Two-electron density-matrix bounds for triplet ethylenedione (OCCO) with C1–O1 at 2 Å, (8e, 8o)

The model geometry, chosen for the triplet, is linear, with these bond lengths in Å: C1–O1, C2–O2 1.19; C1–C2 1.29. From there C1–O1 is set to 2 Å, the pieces moving rigidly. H is the Coulomb Hamiltonian of 8 electrons in the 8 natural orbitals of a ³A₂ CASSCF/cc-pVDZ solution, with 10 inner orbitals (8 a₁, 1 b₁, 1 b₂) kept full. This finite model is defined by its integrals in double precision, and its lower bounds say nothing about the continuum.

Orbitals (C2v labels; main atomic weights):
1 (a₁): σ(C1–O1); O1 2p 51%, C1 2p 26%
2 (b₁), 3 (b₂): π(C1–O1); O1 2p 59%, C1 2p 30%
4 (b₁), 5 (b₂): π*(C1–O1); O1 2p 41%, C1 2p 37%
6 (a₁): σ*(C1–O1); O1 2p 49%, C1 2s 25%
7 (b₁), 8 (b₂): π*(C1–C2, C2–O2); C2 2p 51%, C1 2p 30%

The determinant Φ with occupations |22211000⟩ and unpaired spins up lies at −225.0230 hartree. E is H's lowest triplet eigenvalue, in millihartree (mEh) from there, and −E will be called the correlation energy. How closely does each positivity condition bound E, and what does it forbid?

Energy bounds are rounded outwards (lower ones down, upper ones up). The gaps and percentages that follow come from the printed numbers, and are rounded down where marked ≥.

⟨H⟩ is linear in the one- and two-electron density matrices (the moments), so its minimum under conditions that every state obeys is a lower bound, here certified in interval arithmetic. The minimizing moments are called the optimum. With annihilators a, occupations n = a†a and their total N, ⟨B†B⟩ ≥ 0 for any linear combination B of monomials aa (D), a†a† (Q) or a†a (G). For aaa (T1) or a†aa (T2), the three-electron terms cancel in ⟨B†B + BB†⟩ ≥ 0. With S_z = S = 1, the sum rules are ⟨X(N↑ − 5)⟩ = ⟨X(N↓ − 3)⟩ = ⟨XS₊⟩ = 0 for X = 1 or a†a. They fix 10 ↑↑, 15 ↑↓ and 3 ↓↓ electron pairs, and 3, 15 and 10 hole pairs. The 840 distinct moments fill blocks of these sizes.
operators | A₁ | A₂ | B₁ | B₂
D, Q, ΔS_z = 0 | 22 | 18 | 12 | 12
D, Q, ΔS_z = ±1 | 7 | 9 | 6 | 6
G, ΔS_z = 0 | 44 | 36 | 24 | 24
G, ΔS_z = ±1 | 22 | 18 | 12 | 12
T1, ΔS_z = ±1/2 | 50 | 54 | 60 | 60
T1, ΔS_z = ±3/2 | 12 | 18 | 13 | 13
T2, ΔS_z = ±1/2 | 166 | 162 | 204 | 204
T2, ΔS_z = ±3/2 | 50 | 54 | 60 | 60

H couples Φ by V = 163 mEh to a function with occupations |21122000⟩ that lies Δ = 142 above it, so those two alone reach about Δ/2 − √(V² + Δ²/4) = −107. Full CI (604 ³A₂ functions) gives a state Ψ with the leading weights |22211000⟩ 0.604, |21122000⟩ 0.172, |02211200⟩ 0.047, |01122200⟩ 0.038, |11221100⟩ 0.035, |12112100⟩ 0.035 and occupations 1.725, 1.708, 1.708, 1.245, 1.245, 0.280, 0.044, 0.044. Another triplet lies only about 14 mEh higher, so an optimum may resemble a mixture of states more than Ψ. Ψ proves E ≤ −253.43 and is numerically exact, so a lower bound's gap to that is its own slack. Among cheaper upper bounds, CISD (92 functions) gives −204, CISDT (302 functions) gives −231 and CISDTQ (510 functions) gives −251.52, with excitations counted by orbital occupations.

In the ladder, Pauli caps each spin orbital at one electron. An eigenvalue is the least value of a condition's mean square over B with coefficients of norm 1, and the last column has those below −10⁻⁵ of the next two conditions, at each optimum.
conditions | E ≥ | gap | gap over −E | seconds | eigenvalues
D | −4446 | 4192.57 | 1654% | 0.4 | Q −2.7, G −8.5
D+Pauli | −4407 | 4153.57 | 1639% | 0.4 | Q −1.0, G −5.0
DQ | −1634 | 1380.57 | 545% | 0.6 | G −1.7, T1 −0.50
DG | −336.8 | 83.37 | 33% | 1.0 | Q −0.16, T1 −0.16
DQG | −286.7 | 33.27 | 13% | 0.9 | T1 −0.046, T2 −0.052
DQG+T1 | −273.21 | 19.78 | 7.8% | 1.9 | T2 −0.016
DQG+T2 | −259.14 | 5.71 | 2.3% | 10.0 | T1 −0.0096
DQG+T1+T2 | −258.13 | 4.70 | 1.9% | 12 | –

D alone lets orbital 1 [σ(C1–O1)] hold 2.11 electrons, and Pauli closes 0.9% of the D gap.

The D+Pauli optimum violates Q, for example on orbitals 3 [π(C1–O1)] and 4 [π*(C1–O1)]. For B = a†₃↑a†₄↑, B†B = (1−n₃↑)(1−n₄↑) = 1 − n₃↑ − n₄↑ + n₃↑n₄↑ has the mean 0.002 in Ψ, but −0.685 in that optimum. In all, Q closes 67% of the D+Pauli gap. Imposing this inequality alone gains next to nothing. All of Q on these 2 orbitals gains next to nothing.

The DQ optimum violates G, for example on orbitals 2, 3 [π(C1–O1)] and 4, 5 [π*(C1–O1)]. Take B₁ = a†₃↑a₂↑ and B₂ = a†₅↓a₄↓.
rounded mean of | Ψ | DQ
B₁†B₁ = n₂↑(1−n₃↑) = n₂↑ − n₂↑n₃↑ | 0.026 | 0.270
B₂†B₂ = n₄↓(1−n₅↓) = n₄↓ − n₄↓n₅↓ | 0.035 | −0.028
B₁†B₂ = a†₂↑a₃↑a†₅↓a₄↓ = a†₂↑a†₅↓a₄↓a₃↑ | −0.015 | −0.490
The last column's −0.028 for B₂ is already impossible, and the cross term makes it worse. For B = B₁ + B₂, ⟨B†B⟩ = 0.270 − 0.028 − 2×0.490 = −0.738, against 0.031 in Ψ. In all, G closes 98% of the DQ gap. Imposing this 2×2 block alone gains next to nothing. All of G on these 4 orbitals gives E ≥ −1580, or 4.0% of the gain from G.

The DG optimum violates Q, for example on orbitals 2 [π(C1–O1)] and 4 [π*(C1–O1)]. For B = a†₂↓a†₄↑, B†B = (1−n₂↓)(1−n₄↑) = 1 − n₂↓ − n₄↑ + n₂↓n₄↑ has the mean 0.008 in Ψ, but −0.071 in that optimum. In all, Q closes 60% of the DG gap. Imposing this inequality alone gives E ≥ −335.5, or 2.6% of the gain from Q. All of Q on these 2 orbitals gives E ≥ −326.7, or 20% of that gain.

The DQG optimum violates T1, for example on orbitals 1 [σ(C1–O1)] and 6 [σ*(C1–O1)]. For B = a₆↓a₆↑a₁↓ (braces are anticommutators), {B†, B} = n₁↓n₆↑n₆↓ + (1−n₁↓)(1−n₆↑)(1−n₆↓) = 1 − n₁↓ − n₆↑ − n₆↓ + n₁↓n₆↑ + n₁↓n₆↓ + n₆↑n₆↓ has the mean 0.004 in Ψ, but −0.027 in that optimum. In all, T1 closes 41% of the DQG gap. Imposing this inequality alone gives E ≥ −286.0, or 5.2% of the gain from T1. All of T1 on these 2 orbitals gives E ≥ −285.9, or 5.9% of that gain.

The DQG optimum violates T2, for example on orbitals 2 [π(C1–O1)], 4 [π*(C1–O1)], 6 [σ*(C1–O1)] and 7 [π*(C1–C2, C2–O2)]. Take B₁ = a†₆↓a₇↑a₂↑ and B₂ = a†₆↓a₇↑a₄↑.
rounded mean of | Ψ | DQG
{B₁†, B₁} = n₂↑(1−n₆↓)n₇↑ + (1−n₂↑)n₆↓(1−n₇↑) = n₆↓ − n₂↑n₆↓ + n₂↑n₇↑ − n₆↓n₇↑ | 0.015 | 0.009
{B₂†, B₂} = n₄↑(1−n₆↓)n₇↑ + (1−n₄↑)n₆↓(1−n₇↑) | 0.008 | −0.004
{B₁†, B₂} = [(1−n₆↓)n₇↑ − n₆↓(1−n₇↑)]a†₂↑a₄↑ = −(n₆↓ − n₇↑)a†₂↑a₄↑ | −0.008 | −0.015
The last column's −0.004 for B₂ is already impossible, and the cross term makes it worse. For B = B₁ + B₂, ⟨B†B + BB†⟩ = 0.009 − 0.004 − 2×0.015 = −0.025, against 0.007 in Ψ. In all, T2 closes 83% of the DQG gap. Imposing this 2×2 block alone gives E ≥ −286.5, or 0.7% of the gain from T2. All of T2 on these 4 orbitals gives E ≥ −286.4, or 1.1% of that gain.

The DQG+T1 optimum violates T2, for example on orbitals 1 [σ(C1–O1)], 2 [π(C1–O1)], 4 [π*(C1–O1)], 6 [σ*(C1–O1)] and 7 [π*(C1–C2, C2–O2)]. Take B₁ = a†₆↓a₇↑a₁↑, B₂ = a†₇↓a₇↑a₂↑ and B₃ = a†₇↓a₇↑a₄↑.
rounded mean of | Ψ | DQG+T1
{B₁†, B₁} = n₁↑(1−n₆↓)n₇↑ + (1−n₁↑)n₆↓(1−n₇↑) = n₆↓ − n₁↑n₆↓ + n₁↑n₇↑ − n₆↓n₇↑ | 0.1108 | 0.0923
{B₂†, B₂} = n₂↑n₇↑(1−n₇↓) + (1−n₂↑)(1−n₇↑)n₇↓ | 0.0136 | 0.0117
{B₃†, B₃} = n₄↑n₇↑(1−n₇↓) + (1−n₄↑)(1−n₇↑)n₇↓ | 0.0107 | 0.0104
{B₁†, B₂} = −[n₇↑ + (1−n₇↑)]a†₁↑a†₇↓a₆↓a₂↑ = −a†₁↑a†₇↓a₆↓a₂↑ | −0.0130 | −0.0144
{B₁†, B₃} = −[n₇↑ + (1−n₇↑)]a†₁↑a†₇↓a₆↓a₄↑ = −a†₁↑a†₇↓a₆↓a₄↑ | −0.0155 | −0.0200
{B₂†, B₃} = [n₇↑(1−n₇↓) − (1−n₇↑)n₇↓]a†₂↑a₄↑ = (n₇↑ − n₇↓)a†₂↑a₄↑ | −0.0042 | −0.0057
For B = B₁ + 2B₂ + 3B₃, the last column gives ⟨B†B + BB†⟩ = 0.0923 + 4×0.0117 + 9×0.0104 − 4×0.0144 − 6×0.0200 − 12×0.0057 = −0.0133, against 0.0661 in Ψ. In all, T2 closes 76% of the DQG+T1 gap. Imposing this 3×3 block alone gains next to nothing. All of T2 on these 5 orbitals gives E ≥ −272.83, or 2.5% of the gain from T2.

The optima's moments, here and above, are uncertified. In this selection, n with no arrow counts both spins, and S is an orbital's spin.
rounded mean of | Ψ | DQG+T1+T2 | DQG+T1 | DQG | DQ
n₁ | 1.725 | 1.728 | 1.748 | 1.759 | 1.191
n₂, n₃ | 1.708 | 1.704 | 1.683 | 1.670 | 1.117
n₄, n₅ | 1.245 | 1.219 | 1.187 | 1.187 | 1.125
n₆ | 0.280 | 0.327 | 0.408 | 0.410 | 0.931
n₇, n₈ | 0.044 | 0.049 | 0.053 | 0.059 | 0.697
a†₆↑a†₆↓a₁↓a₁↑ | −0.265 | −0.256 | −0.231 | −0.236 | −0.111
a†₇↑a†₇↓a₂↓a₂↑ | −0.037 | −0.038 | −0.043 | −0.043 | −0.034
a†₆↑a†₆↓a₂↓a₂↑ | −0.032 | −0.035 | −0.043 | −0.053 | 0.004
S₄·S₅ | 0.166 | 0.157 | 0.140 | 0.138 | 0.265
S₂·S₃ | 0.053 | 0.045 | 0.034 | 0.031 | 0.277

So −258.13 ≤ E ≤ −253.43. CISD provably holds at least 204/286.7 ≥ 71.1% of the correlation energy by DQG, and 204/258.13 ≥ 79.0% by DQG+T1+T2.